The monomer–dimer gas on the square lattice with two types of bond

The infinite square lattice has sites A and B in each cell (r₁,r₂). With a bare letter meaning cell 0, the bonds of type 1 are the translates of A–A(0,1), A–B and B–B(0,1); those of type 2 are the translates of A–B(−1,0). Dimers cover bonds, no two sharing a site, with activity 3z on type 1 and z on type 2, where z = 1. Bound the pressure p = lim (ln Z)/N per site.

Bounds are rounded outwards (lower ones down, upper ones up). Gaps and percentages come from the printed numbers.

By Heilmann–Lieb the matching polynomial's roots are real, with squares x ≤ 4×9 = 36, as a path continues along bonds of total weight at most 9. So p is the mean of g(x) = ½ ln(1 + x), whose derivatives alternate in sign. By Godsil, ⟨xᵏ⟩ counts closed walks of length 2k on the tree of self-avoiding paths, each outward step weighted by its activity over z.

From any site, the paths of 1, 2, … steps weigh 10, 72, 522, 3420, 23310, and the closed walks of 2, 4, … steps 10, 10² + 3×3×7 + 9 = 172, 10³ + 2×10×72 + 3×3×7² + 9² + 522 = 3484, then 76276 and 1747540.
With two rings of 4 bonds per cell, of total weight 90, the mean first departs from that on the tree of all non-reversing paths at k = 4: 76636 − 8×90/2 = 76276.

For k = 0, 1, …, the moments mₖ = ⟨xᵏ⟩ begin 1, 10, 172, 3484, 76276, 1747540, 41250736, 994547368. The means of (36 − x)xᵏ begin 26, 188, 2708, 49148, 998396, 21660704.

A Gauss, Radau or Lobatto rule replaces the spectrum by a few weighted nodes with the same moments up to order K, fixing none, one or both ends of x's range as nodes. The others are the roots of a polynomial that is orthogonal under the weight which vanishes at those ends. The rule integrates a Hermite interpolant of g, whose remainder has one sign, so rules with a node at 0 give lower bounds and the others upper bounds.
K = 1: Lobatto gives (13/18) g(0) + (5/18) g(36), so p ≥ 0.501.
   Gauss gives g(10), so p ≤ 1.199.
K = 2: Radau gives (18/43) g(0) + (25/43) g(86/5), so p ≥ 0.843.
   Radau gives (169/187) g(94/13) + (18/187) g(36) ≈ 0.9525 + 0.1738, so p ≤ 1.127.
K = 3: Lobatto gives (487/1354) g(0) + 0.6044 g(677/47) + (73/2030) g(36) ≈ 0 + 0.826 + 0.065, so p ≥ 0.891.
   Gauss, from the roots of 2x² − 49x + 146, gives 0.6282 g((49 − 3√137)/4) + 0.3718 g((49 + 3√137)/4) ≈ 0.4704 + 0.5749, so p ≤ 1.046.
K = 4: Radau, from the roots of 73x² − 2271x + 13628, gives 0.2549 g(0) + 0.47946 g(8.1206) + 0.2656 g(22.99) ≈ 0 + 0.5299 + 0.4220, so p ≥ 0.951.
   Radau, from the roots of 487x² − 10677x + 26480, gives 0.5726 g(2.851) + 0.4147 g(19.07) + 0.01271 g(36) ≈ 0.386 + 0.622 + 0.023, so p ≤ 1.031.
K = 5: Lobatto, from the roots of 6620x² − 189603x + 1000453, gives 0.2303 g(0) + 0.4590 g(6.975) + 0.3061 g(21.67) + 0.004608 g(36) ≈ 0 + 0.4765 + 0.4777 + 0.0083, so p ≥ 0.962.
   Gauss, from the roots of 193x³ − 7395x² + 70106x − 101532, gives 0.4432 g(1.760) + 0.35900 g(12.347) + 0.19775 g(24.209) ≈ 0.2250 + 0.4651 + 0.3191, so p ≤ 1.010.
K = 6: Radau, from the roots of 50766x³ − 2281381x² + 28900329x − 89475260, gives 0.17883 g(0) + 0.38144 g(4.588) + 0.28484 g(15.39) + 0.15489 g(24.96) ≈ 0 + 0.328 + 0.398 + 0.252, so p ≥ 0.978.
   Radau, from the roots of 921486x³ − 33064661x² + 285547053x − 362805304, gives 0.4119 g(1.530) + 0.3553 g(11.04) + 0.2312 g(23.32) + 0.001591 g(36) ≈ 0.191 + 0.442 + 0.369 + 0.003, so p ≤ 1.005.

Gaps are relative to the last row's midpoint, p ≈ 0.992, and K = 9 is skipped.
K | p ≥ | p ≤ | gap/p
6 | 0.978 | 1.005 | 2.7%
7 | 0.981 | 0.998 | 1.7%
8 | 0.9870 | 0.9966 | 0.97%
10 | 0.9899 | 0.9936 | 0.37%
11 | 0.9903 | 0.9927 | 0.24%
These rules and 11 exact moments took 0.09 s. The Mayer series begins 5 − 43 + 1742/3 − 19069/2 ≈ −8992, with growing terms. Over a range of z, K = 8 gives:
z | p ≥ | p ≤
1/4 | 0.52456 | 0.52493
1/2 | 0.7398 | 0.7423
1 | 0.9870 | 0.9966
2 | 1.256 | 1.282
4 | 1.539 | 1.592
10 | 1.925 | 2.024

The covered share of the sites is ρ = ⟨zx/(1 + zx)⟩. Its derivatives in x alternate too, and the rules without the top node are Padé approximants. These are the first few.
ρ ≤ 10z/(1 + 10z) ≤ 0.9091
ρ ≥ 50z/(5 + 86z) ≥ 0.5494
ρ ≤ (20z + 146z²)/(2 + 49z + 146z²) ≤ 0.8427
ρ ≥ (730z + 10154z²)/(73 + 2271z + 13628z²) ≥ 0.6814
ρ ≤ (1930z + 40754z² + 101532z³)/(193 + 7395z + 70106z² + 101532z³) ≤ 0.8047
K = 11 gives 0.760 ≤ ρ ≤ 0.771. The Bethe approximation, which ignores rings, gives p ≈ 0.9862, and that lies 0.41% of p below the lower bound.